Lattice gas on the triangles-in-kagome lattice, with V₁, V₁′, V₂, V₃, ε_A and ε_B

The infinite triangles-in-kagome lattice has sites (2,0), (0,2), (2,2) of type A and (−1,−1), (2,−1), (1,1), (2,1), (−1,2), (1,2) of type B, repeated with periods (4,0) and (0,4), with metric R² = x² + xy + y². Each site has an occupation n = 0 or 1, and H = Σ V nᵢnⱼ, counting each pair once, with couplings labelled by symmetry class. A particle also costs ε_A on type A and ε_B on type B.

class | R² | example | pairs per site
1 | 1 | (2,0) to (1,1), A–B | 4/3
1′ | 1 | (1,1) to (2,1), B–B | 2/3
2 | 3 | (2,0) to (1,2), A–B | 2/3
3 | 4 | (2,0) to (0,2), A–A | 2/3

Bound the least energy per site E₀ at each density θ from 0 to 1, for (V₁, V₁′, V₂, V₃, ε_A, ε_B) = (4, 1, 1, 1, 4, 0), (3, 1, 1, 1, 0, 2) and (12, 13, 3, 1, 0, 4).

With spatial averages θ = ⟨n⟩ and P = ⟨nᵢnⱼ⟩, the energy per site is E = (4/3)V₁P₁ + (2/3)V₁′P₁′ + (2/3)V₂P₂ + (2/3)V₃P₃ + (1/3)ε_A θ_A + (2/3)ε_B θ_B. An inequality that holds in every state of a small cluster can be averaged over all the cluster's symmetry images. That makes it a linear constraint on these moments in any configuration, periodic or not. Below, a, b, c, … are the values on a cluster's sites, in order, and brackets give the classes of their pairs. Coexisting domains of two structures attain the chord between their points (θ, E). Kanamori's method proves a chord to be E₀ by writing E minus the chord as a sum of nonnegative terms. Overall θ = (θ_A + 2θ_B)/3.

For (4, 1, 1, 1, 4, 0), E = (4/3)θ_A + (16/3)P₁ + (2/3)P₁′ + (2/3)P₂ + (2/3)P₃. A search of periodic cells suggests these structures, with moments (θ_A, θ_B, P₁, P₁′, P₂, P₃):
I: the empty lattice; (0, 0, 0, 0, 0, 0); θ = 0, E = 0
II: particles only where 2x + y ≡ 1 mod 4 (9-site cell); (0, 1/3, 0, 0, 0, 0); θ = 2/9, E = 0
III: particles only where y ≡ 1 mod 2 (9-site cell); (0, 2/3, 0, 1/3, 0, 0); θ = 4/9, E = 2/9
IV: vacancies on type A and particles on type B; (0, 1, 0, 1, 0, 0); θ = 2/3, E = 2/3
V: vacancies only where x − y ≡ 2 mod 4 (9-site cell); (1/3, 1, 1/3, 1, 1/3, 0); θ = 7/9, E = 28/9
VI: vacancies only where x ≡ 0 mod 4 (9-site cell); (2/3, 1, 2/3, 1, 2/3, 1/3); θ = 8/9, E = 52/9
VII: the full lattice; (1, 1, 1, 1, 1, 1); θ = 1, E = 26/3

Chord I–II is exact, as E = (4/3)θ_A + (16/3)P₁ + (2/3)P₁′ + (2/3)P₂ + (2/3)P₃ ≥ 0.
On the equilateral triangle a (1,1), b (2,1), c (1,2) [types BBB; all pairs in class 1′], the integer N = a+b+c has ⟨N⟩ = 3θ_B and ⟨N²⟩ = 3θ_B + 6P₁′, so (N−1)(N−2) ≥ 0 gives L₁ = 1 − 3θ_B + 3P₁′ ≥ 0.
Chord II–III is exact, as E − (θ − 2/9) = (2/9)L₁ + θ_A + (16/3)P₁ + (2/3)P₂ + (2/3)P₃ ≥ 0.
On (1,1), (2,1) [types BB; in class 1′], L₂ = ⟨(1−a)(1−b)⟩ = 1 − 2θ_B + P₁′ ≥ 0.
Chord III–IV is exact, as E − (2θ − 2/3) = (2/3)L₂ + (2/3)θ_A + (16/3)P₁ + (2/3)P₂ + (2/3)P₃ ≥ 0.
On (2,0), (1,2) [types AB; in class 2], L₃ = ⟨(1−a)(1−b)⟩ = 1 − θ_A − θ_B + P₂ ≥ 0.
On (2,0), (1,1) [types AB; in class 1], L₄ = ⟨(1−a)(1−b)⟩ = 1 − θ_A − θ_B + P₁ ≥ 0.
Chord IV–V is exact, as E − (22θ − 14) = (2/3)L₂ + (2/3)L₃ + (16/3)L₄ + (22/3)(1 − θ_B) + (2/3)P₃ ≥ 0.
On the equilateral triangle a (2,0), b (0,2), c (2,2) [types AAA; all pairs in class 3], (a+b+c−1)(a+b+c−2) ≥ 0 gives L₅ = 1 − 3θ_A + 3P₃ ≥ 0.
Chord V–VI is exact, as E − (24θ − 140/9) = (2/3)L₂ + (2/3)L₃ + (16/3)L₄ + (2/9)L₅ + (26/3)(1 − θ_B) ≥ 0.
On (2,0), (0,2) [types AA; in class 3], L₆ = ⟨(1−a)(1−b)⟩ = 1 − 2θ_A + P₃ ≥ 0.
Chord VI–VII is exact, as E − (26θ − 52/3) = (2/3)L₂ + (2/3)L₃ + (16/3)L₄ + (2/3)L₆ + 10(1 − θ_B) ≥ 0.

So at chemical potential μ the ground state has θ = 2/9 for 0 < μ < 1, θ = 4/9 for 1 < μ < 2, θ = 2/3 for 2 < μ < 22, θ = 7/9 for 22 < μ < 24 and θ = 8/9 for 24 < μ < 26. A linear program at fixed θ also bounds E₀, starting from the range that the one-site moments leave each term alone (Fréchet's inequalities). At the θ of II, III, IV, V and VI these already give E₀ ≥ 0, 2/9, 2/3, 28/9 and 52/9, which they attain. The L add nothing there.

For (3, 1, 1, 1, 0, 2), E = (4/3)θ_B + 4P₁ + (2/3)P₁′ + (2/3)P₂ + (2/3)P₃. The candidates are:
I: θ = 0, E = 0
VIII: particles only where x ≡ 0 mod 4 (9-site cell); (1/3, 0, 0, 0, 0, 0); θ = 1/9, E = 0
IX: particles only where x + 2y ≡ 2 mod 4 (9-site cell); (2/3, 0, 0, 0, 0, 1/3); θ = 2/9, E = 2/9
IV: θ = 2/3, E = 2
V: θ = 7/9, E = 32/9
VI: θ = 8/9, E = 16/3
VII: θ = 1, E = 22/3

Chord I–VIII is exact, as E = (4/3)θ_B + 4P₁ + (2/3)P₁′ + (2/3)P₂ + (2/3)P₃ ≥ 0.
Chord VIII–IX is exact, as E − (2θ − 2/9) = (2/9)L₅ + 4P₁ + (2/3)P₁′ + (2/3)P₂ ≥ 0.
On a (2,0), b (1,1), c (2,1), d (0,2) [types ABBA; ab, ac, bd in class 1; bc in 1′; cd in 2; ad in 3], N = a+b+c+d has ⟨N⟩ = 2θ_A + 2θ_B and ⟨N²⟩ = 2θ_A + 2θ_B + 6P₁ + 2P₁′ + 2P₂ + 2P₃, so (N−1)(N−2) ≥ 0 gives L₇ = 1 − 2θ_A − 2θ_B + 3P₁ + P₁′ + P₂ + P₃ ≥ 0.
Chord IX–IV is exact, as E − (4θ − 2/3) = (2/3)L₇ + 2P₁ ≥ 0.
Chord IV–V is exact, as E − (14θ − 22/3) = (2/3)L₂ + (2/3)L₃ + 4L₄ + 2(1 − θ_B) + (2/3)P₃ ≥ 0.
Chord V–VI is exact, as E − (16θ − 80/9) = (2/3)L₂ + (2/3)L₃ + 4L₄ + (2/9)L₅ + (10/3)(1 − θ_B) ≥ 0.
Chord VI–VII is exact, as E − (18θ − 32/3) = (2/3)L₂ + (2/3)L₃ + 4L₄ + (2/3)L₆ + (14/3)(1 − θ_B) ≥ 0.
So θ = 1/9 for 0 < μ < 2, θ = 2/9 for 2 < μ < 4, θ = 2/3 for 4 < μ < 14, θ = 7/9 for 14 < μ < 16 and θ = 8/9 for 16 < μ < 18.

For (12, 13, 3, 1, 0, 4), E = (8/3)θ_B + 16P₁ + (26/3)P₁′ + 2P₂ + (2/3)P₃. The candidates are:
I: θ = 0, E = 0
VIII: θ = 1/9, E = 0
IX: θ = 2/9, E = 2/9
X: particles on type A and vacancies on type B; (1, 0, 0, 0, 0, 1); θ = 1/3, E = 2/3
XI: vacancies only at (1,1), (1,2), (2,3), (3,3), with periods (4,0), (0,4) (9-site cell); (1, 1/3, 1/3, 0, 1/3, 1); θ = 5/9, E = 68/9
IV: θ = 2/3, E = 34/3
V: θ = 7/9, E = 52/3
VI: θ = 8/9, E = 212/9
VII: θ = 1, E = 30

Chord I–VIII is exact, as E = (8/3)θ_B + 16P₁ + (26/3)P₁′ + 2P₂ + (2/3)P₃ ≥ 0.
Chord VIII–IX is exact, as E − (2θ − 2/9) = (2/9)L₅ + (4/3)θ_B + 16P₁ + (26/3)P₁′ + 2P₂ ≥ 0.
Chord IX–X is exact, as E − (4θ − 2/3) = (2/3)L₆ + 16P₁ + (26/3)P₁′ + 2P₂ ≥ 0.
On (2,0), (1,1), (1,2) [types ABB; ab in 1; bc in 1′; ac in 2], (a+b+c−1)(a+b+c−2) ≥ 0 gives L₈ = 1 − θ_A − 2θ_B + P₁ + P₁′ + P₂ ≥ 0.
On (2,0), (1,1), (2,1) [types ABB; ab, ac in 1; bc in 1′], (a+b+c−1)(a+b+c−2) ≥ 0 gives L₉ = 1 − θ_A − 2θ_B + 2P₁ + P₁′ ≥ 0.
On the sites of L₇, N = a+b+c+d has ⟨N⟩ = 2θ_A + 2θ_B and ⟨N²⟩ = 2θ_A + 2θ_B + 6P₁ + 2P₁′ + 2P₂ + 2P₃, so (N−2)(N−3) ≥ 0 gives L₁₀ = 3 − 4θ_A − 4θ_B + 3P₁ + P₁′ + P₂ + P₃ ≥ 0.
Chord X–XI is exact, as E − (31θ − 29/3) = (4/3)L₈ + (19/3)L₉ + (2/3)L₁₀ + (1/3)P₁′ ≥ 0.
On a (2,0), b (1,1), c (2,1), d (0,2), e (1,2) [types ABBAB; ab, ac, bd, de in 1; bc, be, ce in 1′; ae, cd in 2; ad in 3], N = a+b+c+d+e has ⟨N⟩ = 2θ_A + 3θ_B and ⟨N²⟩ = 2θ_A + 3θ_B + 8P₁ + 6P₁′ + 4P₂ + 2P₃, so (N−3)(N−4) ≥ 0 gives L₁₁ = 6 − 6θ_A − 9θ_B + 4P₁ + 3P₁′ + 2P₂ + P₃ ≥ 0.
Chord XI–IV is exact, as E − (34θ − 34/3) = (2/3)L₄ + (2/3)L₈ + 6L₉ + (2/3)L₁₁ ≥ 0.
Chord IV–V is exact, as E − (54θ − 74/3) = (20/3)L₂ + (2/3)L₃ + (40/3)L₄ + (2/3)L₁₁ ≥ 0.
On a (2,0), b (1,1), c (2,1), d (0,2), e (1,2), f (2,2) [types ABBABA; ab, ac, bd, cf, de, ef in 1; bc, be, ce in 1′; ae, bf, cd in 2; ad, af, df in 3], N = a+b+c+d+e+f has ⟨N⟩ = 3θ_A + 3θ_B and ⟨N²⟩ = 3θ_A + 3θ_B + 12P₁ + 6P₁′ + 6P₂ + 6P₃, so (N−4)(N−5) ≥ 0 gives L₁₂ = 10 − 12θ_A − 12θ_B + 6P₁ + 3P₁′ + 3P₂ + 3P₃ ≥ 0.
Chord V–VI is exact, as E − (56θ − 236/9) = 8L₂ + (4/3)L₃ + (44/3)L₄ + (2/9)L₁₂ ≥ 0.
Chord VI–VII is exact, as E − (58θ − 28) = (26/3)L₂ + 2L₃ + 16L₄ + (2/3)L₆ + (2/3)(1 − θ_B) ≥ 0.
So θ = 1/9 for 0 < μ < 2, θ = 2/9 for 2 < μ < 4, θ = 1/3 for 4 < μ < 31, θ = 5/9 for 31 < μ < 34, θ = 2/3 for 34 < μ < 54, θ = 7/9 for 54 < μ < 56 and θ = 8/9 for 56 < μ < 58.

The searches whose results were kept took 0.3 s.